Raising a lower bound with cutting planes, one fixed square at a time: 2 electrons in 3 orbitals of Ti(CH₃)(OH)₂⁺ with its Ti–O8 bond stretched to 2.80 Å

Ti(CH₃)(OH)₂⁺, trigonal planar at the metal, with its Ti–O8 bond stretched from 1.79 to 2.80 Å. We keep 2 electrons in 3 localized RHF/def2-SVP orbitals, and freeze the other 46. Filled in the mean field: 1 = σ(Ti–O8). Empty: 2 = sd(Ti), 3 = σ*(Ti–O8).

Let a_p and b_p remove an up and a down electron from orbital p, and E_pq = a_p†a_q + b_p†b_q. Then H = Σ h_pq E_pq + ½ Σ (pq|rs) (E_pq E_rs − δ_qr E_ps) is defined by these rounded integrals, with h_pq = h_qp and (pq|rs) = (qp|rs) = (rs|pq). Any others are set to zero. That can drop small repulsion integrals, apart from their mean field, which we add to h. With that and the rounding, this H is only a model of the active space. Energies are in millihartree.
h11 = −1128, h22 = −706, h33 = −705, h12 = 17, h13 = 133, h23 = 41
(11|11) = 549, (11|22) = 243, (11|33) = 348, (22|22) = 466, (22|33) = 345, (33|33) = 344
(12|12) = 6, (13|13) = 115, (23|23) = 43
(11|12) = −17, (11|13) = −133, (11|23) = −12, (22|12) = −23, (22|13) = 78, (22|23) = −86, (33|12) = −22, (33|13) = −3, (33|23) = −55
(12|23) = 14, (13|23) = −30

E₀ is the lowest energy of this finite-basis H for 2 electrons with total spin 0. ⟨H⟩ is linear in the moments γ_pq = ⟨E_pq⟩ and Γ(pq|rs) = ⟨E_pq E_rs⟩ − δ_qr γ_ps, the spin-free one- and two-electron reduced density matrices (RDMs). As H is real, we can take the state to be real, with γ_pq = γ_qp and Γ(pq|rs) = Γ(rs|pq) = Γ(qp|sr). Minimizing ⟨H⟩ over all values of the moments that meet a chosen set of necessary conditions is a semidefinite program, and gives a lower bound (the variational 2-RDM method, or bootstrap).

Our operators are the excitations E_pq, the triplet excitations M_pq = √6 b_p†a_q, the singlet pairs S_pq = b_q a_p + b_p a_q, the triplet pairs T_pq = √6 a_q a_p, the hole pairs S† and T†, and c_p = √2 a_p and c†. The square roots only clear fractions. Averaging a state over all directions of its spin leaves γ and Γ unchanged, so we always do so, for trial states too. Then γ and Γ determine the averages of our operators' products. Normal ordering gives
⟨E_pq†E_rs⟩ = δ_pr γ_qs + Γ(qp|rs)
⟨S_pq†S_rs⟩ = Γ(pr|qs) + Γ(ps|qr)
For holes, add 2δ_pq w_rs + 2δ_rs w_pq − δ_ps w_rq − δ_rq w_ps to each Γ(pq|rs), where w = δ − γ.

The N-representability conditions that we impose are:
- Sum rules, two for the number of electrons and one for the total spin: R = Σ γ_pp − 2, R_pq = Σ_r Γ(pq|rr) − γ_pq and V_pq = Σ_r Γ(pr|rq) − γ_pq are zero.
- Box bounds: 0 ≤ γ_pp ≤ 2, 0 ≤ Γ(pp|qq) ≤ 4, and any other γ is within ±1 and Γ within ±2.
- ⟨A†A⟩ ≥ 0 for each single operator A above.
- The square O†O has ⟨O†O⟩ ≥ 0 for every real combination O of the operators in a chosen basis, so that their moment matrix ⟨A†B⟩ is positive semidefinite. It has a block for each type of operator, and the constant 1 counts as type E. Complete blocks give the P (S, T), Q (S†, T†) and G (E, M) conditions. With only two electrons, P alone would already be exact.

This H is small enough to diagonalize, so we do that first. To make a trial state, we take the main kets of the exact lowest state, and optimize and round their amplitudes. This trial state, which we don't normalize, gives an upper bound. In its kets, pq creates the singlet pair a_p†b_q† + a_q†b_p†, and pp creates a_p†b_p†.
ψ = 100|11⟩ − 22|33⟩ − 12|12⟩ + 9|13⟩ + 4|23⟩
Its energy is U ≈ −1732.043, and its correlation energy, counted from its first ket, is 25. The orbitals hold 1.86, 0.03 and 0.11 electrons. By the gap we mean U minus the lower bound, and by a gain or loss a rise or fall of the lower bound. We also solve with complete blocks beforehand, and use that bound and E₀ to judge our progress and decide when to stop.

We start with these operators in the basis:
Complete blocks: E
The bound is then −1774.0.

Instead of enlarging the basis, we now add cutting planes: single conditions ⟨O†O⟩ ≥ 0, in which O has up to 3 terms with fixed coefficients. The most violated cut on a few operators is the lowest eigenvector of their moment matrix at the minimizer. We also try 1 − θ times that matrix plus θ times the trial state's, which favours an O that nearly annihilates ψ. The eigenvectors are scaled and rounded to integers.

If the square averages to −v at the minimizer and to s in ψ, then moving the minimizer a fraction v/(v + s) of the way to ψ satisfies the cut. So its gain has the ceiling gap × v/(v + s). At each step we search all the operators, in the basis or not, for small sets that give a violated cut, and shortlist up to ten by cheap estimates that use ψ. We make their cuts for θ = 0, 0.5, 0.8 and 0.95, and discard any that the minimizer satisfies. We try the rest by solving again, and keep the best. Those that we show or work through are picked afterwards: the winner, and a random sample that favours cuts from the same set. Choices are made before rounding, and ties or very near ties are broken arbitrarily. Gains, losses and computed bounds follow from the rounded gaps, so a very small gain or loss shows as zero. Moments, matrix entries, weights and other diagnostics are each rounded from unrounded values, so they can disagree in the last digits, or show as zero when small. Numbers are computed in floating point unless they are called proved. Proved bounds are rounded outwards, and the windows between them come from the printed numbers, as do percentages. By the minimizer we mean the optimal moments, taken near their analytic centre if they aren't unique.

Steps 1 to 7, showing only what we keep:
step | gap | θ | O | ⟨O†O⟩ | in ψ | ceiling | gain
1 | 42.0 | 0.95 | 6 S11† − 3 S13† + S33† | −18 | 0.1 | 42 | 29.3
2 | 12.74 | 0.5 | 3 S13† − 2 S11† | −4.5 | 0.20 | 12.2 | 3.99
3 | 8.75 | 0.8 | 3 S13 + 2 S12 | −1.5 | <0.01 | 8.8 | 1.97
4 | 6.78 | 0.8 | 2 S22 − S12 + S33 | −2.8 | 0.04 | 6.7 | 0.96
5 | 5.82 | 0.8 | 7 S11† − 6 S13† + S33† | −3.4 | 0.05 | 5.7 | 1.56
6 | 4.26 | 0.95 | 15 S22 − 15 S23 + S11 | −66 | 0.6 | 4.2 | 1.07
7 | 3.19 | 0 | S13 + S22 | −0.37 | 0.030 | 3.0 | 0.77

The dual solution is a certificate: it writes ⟨H⟩ as the bound plus nonnegative terms, such as weighted squares. A term's slack is its value in ψ, so the slacks add up to the gap and show where the bound, or ψ, falls short. In a tight certificate, an operator's square can therefore have a large weight only if the operator nearly annihilates ψ. A certificate's split into squares isn't unique, so squares that we quote in different places can come from different splits.

Step 8. The gap is 2.420. We try 10 cuts, and show 4.
Slack in each block or other part of the certificate, leaving out any that rounds to zero: box bounds 0.03, single operators 0.03, E 2.00, cuts 0.36.
Terms with most slack, taking at most one from each block: the square of E13 − 0.57 E11 − 0.52 E32 + 0.84 + … with weight 51 has 1.7.
The minimizer has Γ(12|33) = 0.040 (0.007 in ψ; coefficient −44 in ⟨H⟩, counting every term with this moment) and Γ(13|32) = 0.040 (0.007 in ψ; coefficient −60 in ⟨H⟩). For A = S23 and B = S13,
⟨A†A⟩ = Γ(22|33) + Γ(23|32) = 0
⟨A†B⟩ = Γ(12|33) + Γ(13|32) = 0.080, ⟨B†B⟩ = Γ(11|33) + Γ(13|31) = 0.07
In ψ, these entries are 0.0058; 0.0131, 0.03.
θ | O | ⟨O†O⟩ | in ψ | ceiling | gain
0 | 2A − B | −0.25 | <0.001 | 2.42 | 0.253
0 | 4 M13 − 3 M12 − M31 | −1.1 | 0.22 | 2.02 | 0.217
0.8 | 4 S22 + 4 S33 + S11 | −3.9 | 0.05 | 2.39 | 0.537
0 | 2 S23 + S12 | −0.27 | 0.006 | 2.37 | 0.844
We keep the square of 2 S23 + S12. Since S23 takes an electron from the nearly empty sd(Ti), it nearly annihilates ψ, and its square averages to only 0.0058 there.

Step 9. The gap is 1.576. We try 17 cuts, and show 7.
Terms with most slack: the square of E13 − 0.48 E11 − 0.29 E23 + 0.75 + … with weight 97 has 0.83; the square of S13 + S22 with weight 5.6 has 0.17.
The minimizer has Γ(23|33) = 0.002 (−0.016 in ψ; coefficient −110 in ⟨H⟩) and Γ(13|13) = −0.420 (−0.401 in ψ; coefficient 115 in ⟨H⟩). For A = S33, B = S23 and C = S11,
⟨A†A⟩ = 2Γ(33|33) = 0.1743
⟨A†B⟩ = 2Γ(23|33) = 0.004, ⟨B†B⟩ = Γ(22|33) + Γ(23|32) = 0.021
⟨A†C⟩ = 2Γ(13|13) = −0.839, ⟨B†C⟩ = 2Γ(12|13) = 0.129, ⟨C†C⟩ = 2Γ(11|11) = 3.565
In ψ, these entries are 0.1765; −0.032, 0.006; −0.8025, 0.146, 3.65.
θ | O | ⟨O†O⟩ | in ψ | ceiling | gain
0 | 4A − 2B + C | −0.85 | 0.006 | 1.56 | 0.185
0.95 | 8A − 5B + 2C | −3.8 | 0.01 | 1.57 | 0.187
0.8 | 2 M12 + M33 | −0.20 | 0.009 | 1.51 | 0.009
0.95 | 9 S33 + 8 S22 + 2 S11 | −12 | <0.1 | 1.58 | 0.380
0 | 2 S22 + S13 | −0.053 | 0.030 | 1.01 | 0.063
0.8 | 2 S23 − S13 | −0.16 | <0.001 | 1.58 | 0.030
0 | 6 S11† − 4 S13† + S33† | −0.10 | 0.018 | 1.34 | 0.135
We keep the square of 9 S33 + 8 S22 + 2 S11. To see why S33 and S11 go together, note that S33|33⟩ = S11|11⟩. These kets have amplitudes −22 and 100 in ψ, so they cancel in S33 + 0.22 S11. Its square averages to 0 in ψ, against 0.18 for S33 alone.

Step 10. The gap is 1.196. We try 16 cuts, and show 5.
Slack by part: E 0.79, cuts 0.41.
The minimizer has Γ(12|33) = 0.031 (0.007 in ψ; coefficient −44 in ⟨H⟩) and Γ(13|32) = 0.031 (0.007 in ψ; coefficient −60 in ⟨H⟩). For A = S13, B = S22 and C = S23,
⟨A†A⟩ = Γ(11|33) + Γ(13|31) = 0.044
⟨A†B⟩ = 2Γ(12|32) = −0.022, ⟨B†B⟩ = 2Γ(22|22) = 0
⟨A†C⟩ = Γ(12|33) + Γ(13|32) = 0.061, ⟨B†C⟩ = 2Γ(22|23) = 0.012, ⟨C†C⟩ = Γ(22|33) + Γ(23|32) = 0.0078
In ψ, these entries are 0.0295; 0, 0; 0.0131, 0, 0.0058.
θ | O | ⟨O†O⟩ | in ψ | ceiling | gain
0 | A + B − C | −0.14 | 0.009 | 1.12 | 0.638
0.5 | 3C − 2A − 2B | −0.81 | 0.013 | 1.18 | 0.791
0.8 | 2C − A − B | −0.26 | <0.001 | 1.20 | 0.798
0.5 | 9 M12 − 6 M11 + M21 | −8.5 | 0.65 | 1.11 | 0.284
0.8 | 2 S23 − S13 | −0.17 | <0.001 | 1.20 | 0.418
We keep the square of 2 S23 − S13 − S22. Since S22 takes an electron from the nearly empty sd(Ti), it nearly annihilates ψ, and its square averages to about 0 there.

Step 11. The gap is 0.398. We try 15 cuts, and show 6.
Terms with most slack: the square of S11† − 0.5 S13† + 0.17 S33† with weight 79 has 0.14; the square of E13 − 0.53 E11 − 0.37 E32 + 0.81 + … with weight 69 has 0.11.
The minimizer has Γ(23|33) = −0.002 (−0.016 in ψ; coefficient −110 in ⟨H⟩) and Γ(33|33) = 0.081 (0.088 in ψ). For A = S33, B = S23 and C = S11,
⟨A†A⟩ = 2Γ(33|33) = 0.162
⟨A†B⟩ = 2Γ(23|33) = −0.004, ⟨B†B⟩ = Γ(22|33) + Γ(23|32) = 0.02
⟨A†C⟩ = 2Γ(13|13) = −0.807, ⟨B†C⟩ = 2Γ(12|13) = 0.133, ⟨C†C⟩ = 2Γ(11|11) = 3.60
In ψ, these entries are 0.1765; −0.032, 0.006; −0.8025, 0.146, 3.65.
θ | O | ⟨O†O⟩ | in ψ | ceiling | gain
0 | 4A − 2B + C | −0.65 | 0.006 | 0.39 | 0.111
0.95 | 8A − 5B + 2C | −2.9 | 0.01 | 0.40 | 0.120
0.8 | 9 S33 + 2 S11 | −1.5 | <0.01 | 0.40 | 0.042
0.8 | 2 S12 + S23 − S33 | −0.15 | 0.001 | 0.40 | 0.047
0.95 | 20 S22 + S13 | −0.71 | 0.030 | 0.38 | 0.005
0 | 6 S11† − 4 S13† + S33† | −0.067 | 0.018 | 0.31 | 0.040
We keep the square of 8 S33 − 5 S23 + 2 S11.

Step 12. The gap is 0.278. We try 14 cuts, and show 4.
Terms with most slack: the square of S11† − 0.5 S13† + 0.17 S33† with weight 54 has 0.09; the square of E13 − 0.69 E11 − 0.55 E33 + 1.16 + … with weight 87 has 0.08; the square of S11† − 0.86 S13† + 0.14 S33† with weight 46 has 0.044.
The minimizer has Γ(11|13) = 0.173 (0.164 in ψ; coefficient −266 in ⟨H⟩). For A = S11†, B = S13† and C = S33†,
⟨A†A⟩ = 4 − 4γ11 + 2Γ(11|11) = 0.1845
⟨A†B⟩ = −2γ13 + 2Γ(11|13) = 0.09341, ⟨B†B⟩ = 2 − γ11 − γ33 + Γ(11|33) + Γ(13|31) = 0.0631
⟨A†C⟩ = 2Γ(13|13) = −0.7979, ⟨B†C⟩ = −2γ13 + 2Γ(13|33) = −0.3294, ⟨C†C⟩ = 4 − 4γ33 + 2Γ(33|33) = 3.751
In ψ, these entries are 0.18822; 0.08973, 0.0587; −0.8025, −0.3108, 3.753.
θ | O | ⟨O†O⟩ | in ψ | ceiling | gain
0 | 13A − 9B + 2C | −0.19 | 0.038 | 0.232 | 0.090
0.95 | 39A − 28B + 6C | −1.6 | 0.30 | 0.234 | 0.069
0.5 | 15 M12 − 7 M11 + M21 | −1.4 | 0.19 | 0.245 | 0.009
0.8 | 5 S23 − 2 S13 | −0.066 | 0.0015 | 0.272 | 0.007
We keep the square of 13 S11† − 9 S13† + 2 S33†. Note that S11†|33⟩ = S33†|11⟩. These kets have amplitudes −22 and 100 in ψ, so they cancel in S11† + 0.22 S33†. Its square averages to 0.017 in ψ, against 0.19 for S11† alone.

Step 13. The gap is 0.188. We try 16 cuts, and show 7.
Terms with most slack: the square of E13 − 0.68 E11 − 0.55 E33 + 1.15 + … with weight 82 has 0.089; the square of S22 − 0.5 S12 + 0.5 S33 with weight 4.0 has 0.036.
The minimizer has Γ(23|23) = −0.007 (0.000 in ψ; coefficient 43 in ⟨H⟩). For A = S22, B = S12 and C = S33,
⟨A†A⟩ = 2Γ(22|22) = 0.00144
⟨A†B⟩ = 2Γ(12|22) = −0.00114, ⟨B†B⟩ = Γ(11|22) + Γ(12|21) = 0.047
⟨A†C⟩ = 2Γ(23|23) = −0.01436, ⟨B†C⟩ = 2Γ(13|23) = 0.0866, ⟨C†C⟩ = 2Γ(33|33) = 0.1733
In ψ, these entries are 0; 0, 0.052526; 0, 0.0963, 0.17655.
θ | O | ⟨O†O⟩ | in ψ | ceiling | gain
0 | 5A − 3B + 2C | −0.14 | 0.023 | 0.161 | 0.025
0.5 | 7A − 5B + 3C | −0.32 | 0.013 | 0.181 | 0.022
0.8 | 9A − 7B + 4C | −0.55 | 0.006 | 0.186 | 0.019
0.95 | 12A − 9B + 5C | −0.92 | 0.001 | 0.188 | 0.019
0.95 | 37 M12 − 16 M11 + 2 M21 | −8.3 | 0.22 | 0.183 | 0.008
0.95 | 4 S13 + 3 S12 | −0.019 | 0 | 0.188 | 0.021
0.95 | 3 S23 + S12 | −0.022 | 0 | 0.188 | 0.007
We keep the square of 5 S22 − 3 S12 + 2 S33.

Step 14. The gap is 0.163. We try 21 cuts, and show 4.
Slack by part: E 0.123, cuts 0.040.
The minimizer has Γ(22|33) = 0.0003 (0.0029 in ψ) and Γ(23|32) = 0.0003 (0.0029 in ψ; coefficient 43 in ⟨H⟩). For A = S23 and B = S12,
⟨A†A⟩ = Γ(22|33) + Γ(23|32) = 0.0007
⟨A†B⟩ = Γ(12|23) + Γ(13|22) = −0.0130, ⟨B†B⟩ = Γ(11|22) + Γ(12|21) = 0.049
In ψ, these entries are 0.005836; −0.01751, 0.0525.
θ | O | ⟨O†O⟩ | in ψ | ceiling | gain
0 | 4A + B | −0.044 | 0.0058 | 0.144 | 0.018
0.5 | 3A + B | −0.023 | 0 | 0.163 | 0.010
0.95 | 5 M12 + 2 M33 | −0.15 | 0.037 | 0.131 | 0.004
0 | 11 S13 − 11 S22 − S11 | −1.5 | <0.01 | 0.163 | 0.003
We keep the square of 4 S23 + S12.

With 14 cuts, the bound is −1732.188 and the gap is 0.145. We stop here to keep the program small. These are the cuts' weights in the final certificate, and what each is now worth:
step | gain when added | weight now | loss if removed now
1 | 29.3 | 0 | 0.000
2 | 3.99 | 0 | 0.000
3 | 1.97 | 2.0 | 0.134
4 | 0.96 | 0 | 0.000
5 | 1.56 | 0 | 0.000
6 | 1.07 | 0 | 0.000
7 | 0.77 | 0 | 0.000
8 | 0.844 | 0 | 0.000
9 | 0.380 | 0.074 | 0.217
10 | 0.798 | 6.9 | 0.915
11 | 0.120 | 0.17 | 0.143
12 | 0.090 | 0.56 | 0.103
13 | 0.025 | 0.51 | 0.034
14 | 0.018 | 1.2 | 0.018
Putting the cuts' terms into the basis instead (9 more operators), so that the solver can choose the coefficients, leaves a gap of 0.021.

Completing every block, which gives all of P, Q and G, would leave a gap of 0.021. Adding the T1 and T2 conditions as well, ⟨O†O + OO†⟩ ≥ 0 for every cubic O, would leave 0.021.

For a proof in whole numbers, we take the conditions that we chose, and leave out operators or split blocks wherever that loses little. We then search for whole numbers near their sum-of-squares certificate for 100⟨H⟩, by lattice reduction and simulated annealing, having found nothing good enough for 20⟨H⟩ or 40⟨H⟩. Each Gram matrix Z below is given by its lower triangle. It is positive semidefinite, since in Gaussian elimination every pivot is positive, and so Σ Z_AB ⟨A†B⟩ ≥ 0.

1: 15740
E13: 12021 10024
E11: −9052 −6996 5222
E33: −7201 −5569 4156 3330
E32: −2668 −2749 1686 1462 2443
E12: −448 −335 323 284 811 565
E31: 2351 1914 −1358 −1071 −394 −13 376
E23: −143 −304 108 102 350 68 −35 84
E21: 459 333 −263 −210 −76 −20 65 −3 14
Pivots: 15740, 843, 8.1, 22, 86, 3.7, 0.24, 6.1, 0.01

Single squares, with |O|² = O†O: 255|3 S13 + 2 S12|² + 10|9 S33 + 8 S22 + 2 S11|² + 16|8 S33 − 5 S23 + 2 S11|² + 704|2 S23 − S13 − S22|² + 18|5 S22 − 3 S12 + 2 S33|² + 57|13 S11† − 9 S13† + 2 S33†|²
Sum rules: −54405 R + 5871 R11 − 1732 R12 + 15600 R13 + 17247 R22 − 9048 R23 + 13001 R33 − 3117 V11 − 1788 V12 + 1184 V13 + 1956 V22 − 2520 V23 − 3399 V33
Subtract the averages of all these from 100⟨H⟩. For example, these coefficients of 100⟨H⟩ split as follows:
γ12: 3400 = −120 (E) + 3520 (sum rules)
γ13: 26600 = 12604 (E) + 30780 (single squares) − 16784 (sum rules)
γ23: 8200 = −3368 (E) + 11568 (sum rules)
Γ(11|12): −3400 = 120 (E) − 3520 (sum rules)
Γ(11|13): −26600 = −16708 (E) − 26676 (single squares) + 16784 (sum rules)
Γ(13|13): 11500 = 3828 (E) + 7672 (single squares)
The remainder is −173228 + 509Γ(22|22) + 1036Γ(22|33), which by the box bounds is at least −173228.
So E₀ ≥ −173228/100. The computed bound was −1732.188, so this shorter proof gives up 0.092.

With the trial state, we have proved −1732.280 ≤ E₀ ≤ −1732.042, a window of 0.238, or 1.0% of ψ's correlation energy. Our earlier diagonalization gave E₀ ≈ −1732.064, so the lower bound is off by 0.216 and the upper by 0.022.